Two-sided bounds for a Dirac particle in the Deutsch potential

In the continuum in three dimensions (ħ = c = 1, unit mass), the radial Dirac equations are G′ + κG/r = (1 + E − V)F and F′ − κF/r = (1 − E + V)G, with V = −1.5(1 − e^(−4r))/r. Bound the lowest level above −1 for κ = −1 (1s1/2), κ = −2 (2p3/2) and κ = 1 (2p1/2). Errors are relative to the binding energy 1 − E.

Bounds are rounded outwards (lower ones down, upper ones up). Errors come from the printed numbers.

Eliminating F shows that Q = ∫[(G′ + κG/r)²/(1 + E − V) + (1 − E + V)G²] dr vanishes on an eigenfunction. Its denominator is positive for E > −1, as V ≤ 0. Completing the square with any guess y(r) for −F/G gives Q ≥ ∫(1 + y²)(L − E)G² dr, where L = V + (1 − y² + y′ − 2κy/r)/(1 + y²). So E ≥ inf L. Since Q falls as E rises, any G with Q < 0 at a trial energy under 1 puts a level below it (Talman's minimax). Averages are taken in G². From a simple start, and with coefficients from convex optimization, each step adds the term that does best and can be rounded and proved in interval arithmetic, with near ties going to the shorter formula. A few of the others, picked by rank, are compared with it, using unrounded and uncertified optima. The tables give L at a few radii, the lower bound's error, and the time to round and prove it. Errors are measured from the middle of a validated node count's interval.

Take κ = −1 (1s1/2).
1. With y = 0.6, L = V + (0.64 + 1.2/r)/1.36 ≥ −0.359, tightest at r ≈ 0.49.
2. Adding e^(−2r) removes 93% of the error. That gain would be 96% as large with 1/(0.5 + r) and 39% with r/(0.0025 + r²). With y = 0.73 − 0.714e^(−2r), y′ + 2y/r = 1.46/r + 1.428(r − 1)e^(−2r)/r and L ≥ −0.006, tightest at r ≈ 0.86.
3. Adding r/(25 + r²) removes 82% of the error. That gain would be 94% as large with r e^(−0.2r) and 9.6% with 1/(0.5 + r). With y = 0.65 − 0.605e^(−2r) + 2.17r/(25 + r²), y′ + 2y/r = 1.3/r + 1.21(r − 1)e^(−2r)/r + 2.17(75 + r²)/(25 + r²)² and L ≥ 0.0146, tightest at r ≈ 1.3.
4. Adding 1/(0.2 + r) removes 92% of the error. That gain would be 97% as large with r/√(0.04 + r²) and 40% with r/(2 + r). With y = 0.6553 − 0.549e^(−2r) + 2.213r/(25 + r²) − 0.021216/(0.2 + r), y′ + 2y/r = 1.3106/r + 1.098(r − 1)e^(−2r)/r + 2.213(75 + r²)/(25 + r²)² − 0.10608(2 + 5r)/(r(1 + 5r)²) and L ≥ 0.01871, tightest at r ≈ 0.25 and 0.87.
A node count gives 0.019088 < E < 0.019089.
step | L(0.2) | L(0.46) | L(0.92) | L(1.7) | L(3) | error | time
1 | 0.752 | −0.354 | −0.160 | 0.108 | 0.265 | 39% | 20 ms
2 | 0.016 | 0.017 | −0.005 | 0.039 | 0.126 | 2.6% | 0.1 s
3 | 0.0316 | 0.0174 | 0.0157 | 0.0156 | 0.0203 | 0.46% | 0.2 s
4 | 0.01916 | 0.01913 | 0.01872 | 0.01920 | 0.01886 | 0.039% | 0.5 s
G = r e^(−1.6r) has ⟨V⟩ = −52/27 ≈ −1.925926 and ⟨1.6²/(1.0237 − V)⟩ ≈ 0.949499, whose sum is below −0.9763, so E ≤ 0.0237 (0.47%). The Schrödinger equation gives about 0.1493, rest mass included, which these bounds exclude even without the node count.

Take κ = −2 (2p3/2). As V ≥ −1.5/r, E ≥ √(1 − (1.5/2)²) ≥ 0.661 (5.2%).
1. With y = 0.45, L = V + (0.7975 + 1.8/r)/1.2025 ≥ 0.661, tightest at r ≈ 2.1.
2. Adding r/√(1 + r²) removes 69% of the error. That gain would be 71% as large with e^(−r). With y = 0.3 + 0.141r/√(1 + r²), y′ + 4y/r = 1.2/r + 0.141(5 + 4r²)/(1 + r²)^(3/2) and L ≥ 0.6726, tightest at r ≈ 1.1 and 6.3.
3. Adding r e^(−5r) removes 85% of the error. That gain would be 71% as large with e^(−r). With y = 0.267 + 0.1692r/√(1 + r²) − 0.97r e^(−5r), y′ + 4y/r = 1.068/r + 0.1692(5 + 4r²)/(1 + r²)^(3/2) + 4.85(r − 1)e^(−5r) and L ≥ 0.67704, tightest at r ≈ 1.4 and 4.6.
A node count gives 0.677798 < E < 0.677799.
step | L(0.6) | L(1.4) | L(2.4) | L(4) | L(7) | error | time
1 | 0.885 | 0.665 | 0.662 | 0.662 | 0.663 | 5.2% | 20 ms
2 | 0.7420 | 0.6737 | 0.6745 | 0.6731 | 0.6727 | 1.6% | 0.1 s
3 | 0.67954 | 0.67705 | 0.67768 | 0.67710 | 0.67736 | 0.24% | 0.2 s
G = r² e^(−0.98r) has ⟨V⟩ ≈ −0.726403 and ⟨0.98²/(1.6809 − V)⟩ ≈ 0.407255, whose sum is below −0.3191, so E ≤ 0.6809 (0.96%). G = r^1.69 e^(−0.834r) has ⟨V⟩ ≈ −0.7283844 and ⟨(0.31/r + 0.834)²/(1.67843 − V)⟩ ≈ 0.4068092, whose sum is below −0.32157, so E ≤ 0.67843 (0.20%).

Take κ = 1 (2p1/2).
1. With y = −0.41/r + 0.05, y′ − 2y/r = 1.23/r² − 0.1/r and L ≥ 0.298, tightest at r ≈ 0 and 1.0.
2. Adding 1/(1 + r) removes 97% of the error. That gain would be 95% as large with e^(−r). With y = −0.38/r + 0.51 − 1.056/(1 + r), y′ − 2y/r = 1.14/r² − 1.02/r + 1.056(2 + 3r)/(r(1 + r)²) and L ≥ 0.4919, tightest at r ≈ 0.47 and 1.8.
3. Adding r/√(25 + r²) removes 93% of the error. That gain would be 88% as large with r e^(−r). With y = −0.4001/r + 0.415 − 0.88007/(1 + r) + 0.1296r/√(25 + r²), y′ − 2y/r = 1.2003/r² − 0.83/r + 0.88007(2 + 3r)/(r(1 + r)²) − 0.1296(25 + 2r²)/(25 + r²)^(3/2) and L ≥ 0.49673, tightest at r ≈ 0.44 and 1.5.
A node count gives 0.497095 < E < 0.497096.
step | L(0.2) | L(0.66) | L(1.4) | L(2.5) | L(5) | error | time
1 | 1.320 | 0.412 | 0.346 | 0.529 | 0.727 | 40% | 60 ms
2 | 0.5475 | 0.4955 | 0.4936 | 0.4954 | 0.5202 | 1.0% | 0.1 s
3 | 0.50119 | 0.49708 | 0.49675 | 0.49733 | 0.49682 | 0.073% | 0.4 s
G = r² e^(−1.6r) has ⟨V⟩ = −2522/2187 ≈ −1.15318 and ⟨(3/r − 1.6)²/(1.513 − V)⟩ ≈ 0.66615, whose sum is below −0.487, so E ≤ 0.513 (3.2%). G = r^1.59 e^(−1.26r) has ⟨V⟩ ≈ −1.130842 and ⟨(2.59/r − 1.26)²/(1.5023 − V)⟩ ≈ 0.633079, whose sum is below −0.4977, so E ≤ 0.5023 (1.0%).

Without the node counts, the best bounds above put E(−2) − E(−1) between 0.6533 and 0.6598, and E(1) − E(−2) between −0.1817 and −0.1747, which fixes the sign of this spin–orbit splitting.